A local energy with a node for a Hulthén potential with exponential terms

(a) A particle in three dimensions has H = −∇² + V with V = −6/(e^r − 1) + e^(−r) (ħ²/2m = 1). E₀ < E₁ < … are its levels among s states. Bound the excited level E₁.
(b) As in (a), with V = −6/(e^r − 1) + 2e^(−r).

Bounds are rounded outwards (lower ones down, upper ones up). Gaps and percentages come from the rounded numbers as printed.

(a) On u = rψ, with u(0) = 0, H acts as −u″ + Vu. Put z = 1 − e^(−r) ∈ (0, 1), so that z′ = 1 − z and V = −6/z + 7 − z.

Let ξ = P exp(−∫W dr) have one node. States that vanish at ξ's node form a subspace of codimension one, on which Barta's argument works on each side, so E₁ ≥ inf U with U = Hξ/ξ = V + W′ − W² + (2WP′ − P″)/P. W is chosen to cancel the pole, and primes mean d/dr.

Take P = z − 1/2 and W = 43/30 − 29/(30z). Then
  2WP′ − P″ = −29/(15z) + 29/5 − 58z/15 = (58/(15z) − 58/15)(z − 1/2)
  V + W′ − W² = 29/(900z²) − 944/(225z) + 4451/900 − z
  U = 29/(900z²) − 74/(225z) + 971/900 − z
  z²(U + 11/50) = 29/900 − 74z/225 + 1169z²/900 − z³ = (1 − z)[(z − 1/6)² + 1/450 + 31z/900] + 1/450 ≥ 0
so E₁ ≥ −11/50 = −0.22.

Upper bound. The eigenvalues of H on any two-dimensional subspace, its Ritz values, lie above E₀ and E₁ in turn. Take φ = z e^(−2r/5) and the orthogonal χ = (z − 15/19)φ. Matrix elements are taken as (g, Hh) = ∫(g′h′ + Vgh). Averaging over the normalized φ², ⟨zⁿ⁺¹⟩/⟨zⁿ⟩ = 5(n + 3)/(5n + 19), so ⟨1/z²⟩ = 63/25, ⟨1/z⟩ = 7/5, ⟨z⟩ = 15/19, ⟨z²⟩ = 25/38 and ⟨z³⟩ = 625/1102. Then
  (φ, Hφ) = ⟨1/z² − 44/(5z) + 224/25 − z⟩ = 63/25 − 308/25 + 224/25 − 15/19 = −774/475
  (φ, Hχ) = ⟨−15/(19z²) + 170/(19z) − 1736/95 + 5296z/475 − z²⟩ = −189/95 + 238/19 − 1736/95 + 15888/1805 − 25/38 = 1471/3610
  (χ, Hχ) = ⟨225/(361z²) − 3120/(361z) + 9844/361 − 58809z/1805 + 6811z²/475 − z³⟩ = 567/361 − 4368/361 + 9844/361 − 176427/6859 + 6811/722 − 625/1102 = −23072/198911
  ‖χ‖² = ⟨225/361 − 30z/19 + z²⟩ = 225/361 − 450/361 + 25/38 = 25/722
The Ritz values solve (E + 774/475)(E + 46144/13775) = 2163841/451250, so E₀ ≤ −361/145 − √((11849/13775)² + 2163841/451250) < −4.8423 and E₁ ≤ −361/145 + √((11849/13775)² + 2163841/451250) < −0.1369.

So −0.2200 ≤ E₁ ≤ −0.1369, a gap of 1.5% of the spacing E₁ − E₀ (5.49). Numerically (uncertified) E₁ ≈ −0.13795. On the same scale the lower bound misses it by 1.5%, and the upper by 0.019%.

(b) Put z = 1 − e^(−r) ∈ (0, 1), so that z′ = 1 − z and V = −6/z + 8 − 2z.

Take P = z − 1/2 and W = 4/3 − 11/(12z). Then
  2WP′ − P″ = −11/(6z) + 11/2 − 11z/3 = (11/(3z) − 11/3)(z − 1/2)
  V + W′ − W² = 11/(144z²) − 161/(36z) + 56/9 − 2z
  U = 11/(144z²) − 29/(36z) + 23/9 − 2z
  z²(U + 25/144) = 11/144 − 29z/36 + 131z²/48 − 2z³ = (1 − z)[2(z − 35/192)² + 61/6144] ≥ 0
so E₁ ≥ −25/144 > −0.1737.

Upper bound. Take φ = z e^(−r/4) and the orthogonal χ = (z − 6/7)φ. Averaging over the normalized φ², ⟨zⁿ⁺¹⟩/⟨zⁿ⟩ = 2(n + 3)/(2n + 7), so ⟨1/z²⟩ = 15/8, ⟨1/z⟩ = 5/4, ⟨z⟩ = 6/7, ⟨z²⟩ = 16/21 and ⟨z³⟩ = 160/231. Then
  (φ, Hφ) = ⟨1/z² − 17/(2z) + 153/16 − 2z⟩ = 15/8 − 85/8 + 153/16 − 12/7 = −101/112
  (φ, Hχ) = ⟨−6/(7z²) + 65/(7z) − 1061/56 + 1403z/112 − 2z²⟩ = −45/28 + 325/28 − 1061/56 + 4209/392 − 32/21 = 157/588
  (χ, Hχ) = ⟨36/(49z²) − 474/(49z) + 5773/196 − 6861z/196 + 1847z²/112 − 2z³⟩ = 135/98 − 1185/98 + 5773/196 − 20583/686 + 1847/147 − 320/231 = −3859/45276
  ‖χ‖² = ⟨36/49 − 12z/7 + z²⟩ = 36/49 − 72/49 + 16/21 = 4/147
The Ritz values solve (E + 101/112)(E + 3859/1232) = 24649/9408, so E₀ ≤ −355/176 − √((687/616)² + 24649/9408) < −3.9827 and E₁ ≤ −355/176 + √((687/616)² + 24649/9408) < −0.0513.

So −0.1737 ≤ E₁ ≤ −0.0513, a gap of 2.5% of the spacing E₁ − E₀ (4.96). Numerically (uncertified) E₁ ≈ −0.05501. On the same scale the lower bound misses it by 2.4%, and the upper by 0.075%.